Overlapping pair projectors on two triangles that share a side

Each site has d states, and Pᵢⱼ projects two sites on the pair state (i,j) = Σₖ|kk⟩/√d. Enclose the lowest eigenvalue E₀ of
  (a) H = −3P₁₂ − 3P₁₃ − 4P₂₃ − 3P₂₄ − 3P₃₄, with d = 4
  (b) H = −2P₁₂ − 2P₁₃ − P₂₃ − 2P₂₄ − 2P₃₄, with d = 3
  (c) H = −P₁₂ − 3P₁₃ − P₂₃ − 4P₂₄ − 3P₃₄, with d = 3

Bounds, including intermediate ones, are rounded outwards (lower ones down, upper ones up). Percentages come from the rounded numbers as printed.

(a) Giving each term its own lowest eigenvalue, E₀ ≥ −16. Two projectors that share a site obey PP′P = P/d², so their ranges overlap by 1/d. Divide each bond's coupling into weights w for its two ends. Around one site, Σ wP is then at most the top eigenvalue of the Gram matrix with diagonal w and other entries √(ww′)/d. That matrix is diagonal plus rank one, so a number λ, no less than any w, is at least that eigenvalue if Σ w/(dλ − (d − 1)w) ≤ 1. Split −H into the left sides of
  3P₁₂ + 2P₂₃ + 3P₂₄ ≤ 4.11, as 3/7.44 + 2/10.44 + 3/7.44 ≤ 0.9981
  3P₁₃ + 2P₂₃ + 3P₃₄ ≤ 4.11, as 3/7.44 + 2/10.44 + 3/7.44 ≤ 0.9981
So E₀ ≥ −8.22.

For an upper bound, take 2a + 2b + c with a = (1,2)(3,4), b = (1,3)(2,4), c = (1,4)(2,3). Two such products, drawn together, form loops, and overlap by d^(loops − pairs). Pᵢⱼ multiplies that by 1 if i and j are an odd number of steps apart on a loop, by 1/d if an even number, and by 1/d² if on different loops. So
  ⟨a|H|a⟩ = −(6 + 10/16) = −53/8
  ⟨a|b⟩ = 1/4, ⟨a|H|b⟩ = −(1/4)(12 + 4/4) = −13/4
  ⟨a|c⟩ = 1/4, ⟨a|H|c⟩ = −(1/4)(10 + 6/4) = −23/8
  ⟨b|H|b⟩ = −(6 + 10/16) = −53/8
  ⟨b|c⟩ = 1/4, ⟨b|H|c⟩ = −(1/4)(10 + 6/4) = −23/8
  ⟨c|H|c⟩ = −(4 + 12/16) = −19/4
and ⟨H⟩ = [4·(−53/8) + 8·(−13/4) + 4·(−23/8) + 4·(−53/8) + 4·(−23/8) − 19/4]/[4 + 8·(1/4) + 4·(1/4) + 4 + 4·(1/4) + 1] = −427/52 ≤ −8.2115.

Hence −8.22 ≤ E₀ ≤ −8.2115, a gap of 0.12% of the trial energy's depth below the spectrum's mean (at −1). Numerically (uncertified) E₀ ≈ −8.21221, so the lower bound has 92% of the slack.

(b) Term by term, E₀ ≥ −9. Split −H into the left sides of
  2P₁₂ + (1/2)P₂₃ + 2P₂₄ ≤ 2.77, as 2/4.31 + 0.5/7.31 + 2/4.31 ≤ 0.9965
  2P₁₃ + (1/2)P₂₃ + 2P₃₄ ≤ 2.77, as 2/4.31 + 0.5/7.31 + 2/4.31 ≤ 0.9965
So E₀ ≥ −5.54.

For an upper bound, take a + b with a = (1,2)(3,4), b = (1,3)(2,4). So
  ⟨a|H|a⟩ = −(4 + 5/9) = −41/9
  ⟨a|b⟩ = 1/3, ⟨a|H|b⟩ = −(1/3)(8 + 1/3) = −25/9
  ⟨b|H|b⟩ = −(4 + 5/9) = −41/9
and ⟨H⟩ = [−41/9 + 2·(−25/9) − 41/9]/[1 + 2·(1/3) + 1] = −11/2 = −5.5.

Hence −5.54 ≤ E₀ ≤ −5.5, a gap of 0.89% of the trial energy's depth below the spectrum's mean (at −1). Numerically E₀ ≈ −5.5296, so the upper bound has 74% of the slack.

(c) Term by term, E₀ ≥ −12. Split −H into the left sides of
  P₁₂ + (1/2)P₂₃ + (3/2)P₂₄ ≤ 1.84, as 1/3.52 + 0.5/4.52 + 1.5/2.52 ≤ 0.9900
  3P₁₃ + (1/2)P₂₃ + (3/2)P₃₄ ≤ 3.37, as 3/4.11 + 0.5/9.11 + 1.5/7.11 ≤ 0.9958
  (5/2)P₂₄ + (3/2)P₃₄ ≤ 2.82, as 2.5/3.46 + 1.5/5.46 ≤ 0.9973
So E₀ ≥ −8.03.

For an upper bound, take 3a + b with a = (1,3)(2,4), b = (1,2)(3,4). So
  ⟨a|H|a⟩ = −(7 + 5/9) = −68/9
  ⟨a|b⟩ = 1/3, ⟨a|H|b⟩ = −(1/3)(11 + 1/3) = −34/9
  ⟨b|H|b⟩ = −(4 + 8/9) = −44/9
and ⟨H⟩ = [9·(−68/9) + 6·(−34/9) − 44/9]/[9 + 6·(1/3) + 1] = −215/27 ≤ −7.9629.

Hence −8.03 ≤ E₀ ≤ −7.9629, a gap of 1.0% of the trial energy's depth below the spectrum's mean (at −4/3). Numerically E₀ ≈ −7.9828, so the lower bound has 70% of the slack.